Spectral gap of a quantum graph with ten vertices and 18 wires

The wires are AB, AD, BC, BE, CF, CI, GJ, HJ of length 1; DF, DG, EG, FG, FJ, IJ of length 2; AI, EH, FH, GI of length 4. The Hamiltonian is −d²/dx², with ψ continuous and outgoing slopes that add up to zero at each vertex, so λ₁ = 0. Bound the gap λ₂. Does an extra wire raise it or lower it?

Bounds are rounded outwards (lower ones down, upper ones up). Percentages and ratios come from the printed bounds.

No single cut disconnects the graph, so rearrangement compares it with a ring of the same length 36: λ₂ ≥ π²/324 ≥ 0.0304.

From above, take ψ linear on each wire, with A = −7, B = −3, C = −3, D = −5, E = 2, F = 1, G = 0, H = 11, I = −6, J = 4.

wire | ℓ | ∫ψ′² | ∫ψ | ∫ψ²
AB | 1 | 16 | −5 | 79/3
AD | 1 | 4 | −6 | 109/3
AI | 4 | 1/4 | −26 | 508/3
BC | 1 | 0 | −3 | 9
BE | 1 | 25 | −1/2 | 7/3
CF | 1 | 16 | −1 | 7/3
CI | 1 | 9 | −9/2 | 21
DF | 2 | 18 | −4 | 14
DG | 2 | 25/2 | −5 | 50/3
EG | 2 | 2 | 2 | 8/3
EH | 4 | 81/4 | 26 | 196
FG | 2 | 1/2 | 1 | 2/3
FH | 4 | 25 | 24 | 532/3
FJ | 2 | 9/2 | 5 | 14
GI | 4 | 9 | −12 | 48
GJ | 1 | 16 | 2 | 16/3
HJ | 1 | 49 | 15/2 | 181/3
IJ | 2 | 50 | −2 | 56/3
all | 36 | 277 | −3/2 | 2461/3

With its mean removed, λ₂ ≤ 277/(2461/3 − (−3/2)²/36) = 13296/39373 ≤ 0.3377.

On all such functions, ∫ψ′² − 0.33∫ψ² has the diagonal (1.59, 2.67, 2.67, 1.45, 0.98, 1.54, 1.54, 0.51, 0.79, 2.34) and the off-diagonals −1.055 for ℓ = 1, −0.61 for ℓ = 2 and −0.47 for ℓ = 4. Of its pivots 1.59, 1.97, 2.11, 0.434, −0.257, 4.75, 3.63, 0.554, 0.613, 0.324, one is negative, so these functions' gap exceeds 0.33. The rest of a general ψ vanishes at the vertices, adds its energy without a cross term, and costs at least π²/16. By Cauchy–Schwarz, 1/λ₂ ≤ 1/0.33 + 16/π², so λ₂ ≥ 0.2149. Dividing the wires into equal elements, the same two arguments give:

length | nodes | lower | upper | width/upper | time
1 | 28 | 0.2451 | 0.2514 | 2.5% | 2 ms
1/2 | 64 | 0.2459 | 0.2476 | 0.69% | 5 ms
1/4 | 136 | 0.24618 | 0.24657 | 0.16% | 20 ms
1/8 | 280 | 0.246233 | 0.246330 | 0.039% | 60 ms

On a wire of length ℓ, a solution of energy k² is fixed by its end values, which allows an exact count. The number of levels below k² is Σ⌊kℓ/π⌋ plus the number of negative Gaussian pivots of the vertex matrix with diagonal Σ cot kℓ and off-diagonals −1/sin kℓ.

Here every kℓ is below π, so only the pivots count.

k | pivots, A to J | count
0.49623 | 3.25, 4.19, 4.49, 1.25, 0.197, −11.0, 11.2, 1.36, 0.919, 0.0022 | 1
0.49624 | 3.25, 4.19, 4.49, 1.25, 0.196, −11.0, 11.2, 1.36, 0.918, −0.0014 | 2

The count alone gives 0.2462442 ≤ λ₂ ≤ 0.2462542, and its lower bound is 8.1 times the first one.

An extra wire adds both a connection and some length. The same count is repeated for four of the 45 pairs of vertices, starting where the trial ψ differs most.

added | ℓ | trial ψ at its vertices | new λ₂ ≥ | new λ₂ ≤ | change of midpoint
AH | 1 | −7, 11 | 0.30456 | 0.30457 | +24%
AH | 3 | −7, 11 | 0.27389 | 0.27390 | +11%
AH | 8 | −7, 11 | 0.14149 | 0.14150 | −43%
AF | 1 | −7, 1 | 0.25830 | 0.25831 | +4.9%
AF | 3 | −7, 1 | 0.24811 | 0.24812 | +0.76%
AF | 8 | −7, 1 | 0.14231 | 0.14232 | −42%
DG | 1 | −5, 0 | 0.24926 | 0.24927 | +1.2%
DG | 3 | −5, 0 | 0.24462 | 0.24463 | −0.66%
DG | 8 | −5, 0 | 0.13941 | 0.13942 | −43%
BD | 1 | −3, −5 | 0.24492 | 0.24493 | −0.54%
BD | 3 | −3, −5 | 0.23775 | 0.23776 | −3.4%
BD | 8 | −3, −5 | 0.13051 | 0.13052 | −47%

Among these, the largest rise is 24%, for AH of length 1, and the largest fall is 47%, for BD of length 8.